The Ising ferromagnet in a field on a three-dimensional net with coordination 3, 5 and 6, from its Lee–Yang zeros

The infinite net has sites A to E in each cell (r₁,r₂,r₃). The bonds are A–A(0,0,1), A–C, A–D, A–E(0,−1,0), B–B(0,0,1), B–C, C–C(0,0,1), C–D(−1,0,0), C–E, D–D(0,0,1), D–E, E–E(0,0,1) and their translates, where a bare letter means cell 0. Relative to all spins up, each bond of unlike spins has weight u = e^(−2βJ) = 3/5, and each down spin z = e^(−2βh) = 2/3. Bound p = lim (ln Z)/N per site.

Bounds are rounded outwards (lower ones down, upper ones up), and the table's gaps come from the printed numbers.

By Lee and Yang all zeros lie at z = e^(iθ), so p is the mean of g(x) = ½ ln(1/9 + (2/3)x) over x = 2 − 2cos θ in [0, 4], and g's derivatives alternate in sign. The cluster expansion p = Σ bₖzᵏ gives cₖ = ⟨cos kθ⟩ = −k bₖ, and then ⟨x⟩ = 2 − 2c₁, ⟨x²⟩ = 6 − 8c₁ + 2c₂, and so on.

A cell has one site of coordination 3, three sites of coordination 5 and one site of coordination 6, twelve bonds, no triangles and eight four-rings. Expanding the density of down spins on Weitz's tree of self-avoiding walks gives, per cell of five sites:
5b₁ = u³ + 3u⁵ + u⁶, so c₁ ≈ −0.09919
5b₂ = u⁴ − (3/2)u⁶ + u⁷ + 6u⁸ + 2u⁹ − (13/2)u¹⁰ − 3u¹¹ − (3/2)u¹², so c₂ ≈ −0.06204
5b₃ = u⁵ − 4u⁷ + 2u⁸ + (10/3)u⁹ − 2u¹⁰ + 20u¹¹ + 12u¹² − 47u¹³ − 29u¹⁴ + 19u¹⁵ + 14u¹⁶ + 9u¹⁷ + (10/3)u¹⁸, so c₃ ≈ −0.03012
5b₄ = u⁶ − (15/2)u⁸ + 3u⁹ + 16u¹⁰ − 9u¹¹ − (15/4)u¹² + 17u¹³ + (105/2)u¹⁴ + 44u¹⁵ − 240u¹⁶ − 237u¹⁷ + 250u¹⁸ + 279u¹⁹ − (21/4)u²⁰ − 67u²¹ − (111/2)u²² − 30u²³ − (35/4)u²⁴, so c₄ ≈ −0.01822
5b₅ = u⁷ − 12u⁹ + 4u¹⁰ + 44u¹¹ − 25u¹² − 51u¹³ + 69u¹⁴ + (111/5)u¹⁵ − 31u¹⁶ + 223u¹⁷ + 152u¹⁸ − 1271u¹⁹ − 1455u²⁰ + 2060u²¹ + 3014u²² − 711u²³ − 2117u²⁴ − (3742/5)u²⁵ + 132u²⁶ + 339u²⁷ + 232u²⁸ + 105u²⁹ + (126/5)u³⁰, so c₅ ≈ −0.01600
The next cₖ are about −0.0161, −0.0148, −0.0130, −0.0115.

For k = 0, 1, …, the moments mₖ = ⟨xᵏ⟩ begin 1, 171748/78125, then about 6.66943, 22.2914, 78.0803, 281.148. The means of (4 − x)xᵏ begin 140752/78125, then about 2.12407, 4.38629, 11.0853, 31.1735. These means, and the rules and series below, use the unrounded cₖ.

A Gauss, Radau or Lobatto rule replaces the spectrum by a few weighted nodes with the same moments up to order K, fixing none, one or both ends of x's range as nodes. The others are the roots of a polynomial that is orthogonal under the weight which vanishes at those ends. The rule integrates a Hermite interpolant of g, whose remainder has one sign, so rules with a node at 0 give lower bounds and the others upper bounds.
K = 1: Lobatto gives 0.4504 g(0) + 0.5496 g(4) ≈ −0.4948 + 0.2807, so p ≥ −0.215.
   Gauss gives g(2.198), so p ≤ 0.228.
K = 2: Radau gives 0.2754 g(0) + 0.7246 g(3.034) ≈ −0.303 + 0.275, so p ≥ −0.028.
   Radau gives 0.6386 g(1.179) + 0.3614 g(4) ≈ −0.035 + 0.185, so p ≤ 0.150.
K = 3: Lobatto gives 0.19326 g(0) + 0.53158 g(2.065) + 0.27516 g(4) ≈ −0.2123 + 0.1056 + 0.1406, so p ≥ 0.033.
   Gauss, from the roots of x² − 4.1542x + 2.4631, gives 0.4554 g(0.7165) + 0.5446 g(3.438) ≈ −0.1206 + 0.2387, so p ≤ 0.119.
K = 4: Radau, from the roots of x² − 5.0797x + 5.2710, gives 0.14669 g(0) + 0.41235 g(1.4536) + 0.44096 g(3.626) ≈ −0.1612 + 0.0159 + 0.2045, so p ≥ 0.059.
   Radau, from the roots of x² − 3.142x + 1.270, gives 0.3472 g(0.4764) + 0.43333 g(2.666) + 0.21944 g(4) ≈ −0.147 + 0.138 + 0.112, so p ≤ 0.103.

Gaps are relative to the last row's midpoint, p ≈ 0.0846.
K | p ≥ | p ≤ | gap/p
5 | 0.071 | 0.095 | 28%
6 | 0.077 | 0.091 | 17%
7 | 0.0804 | 0.0882 | 9.2%
8 | 0.0822 | 0.0868 | 5.4%
9 | 0.0832 | 0.0860 | 3.3%
These rules and 9 exact moments took 6 s. Up to K = 2 the lower rules don't beat the trivial p ≥ 0. The cluster expansion begins with about 0.06612 + 0.01379 + 0.002974 + 0.0008999 ≈ 0.08378. Over a range of z, until the bounds grow wide, K = 8 gives:
z | p ≥ | p ≤
1/10 | 0.010239 | 0.010240
1/4 | 0.026913 | 0.026915
1/2 | 0.05886 | 0.05923
2/3 | 0.0822 | 0.0868
3/4 | 0.092 | 0.105

The magnetization is M = ⟨(5/9)/(1/9 + (2/3)x)⟩. That function's derivatives have the opposite signs, so the K = 9 rules swap sides and give 0.753 ≤ M ≤ 0.806. Using only |cₖ| ≤ 1 beyond order 9 would leave a gap of 0.0090 in p, 3.2 times the one in the row K = 9.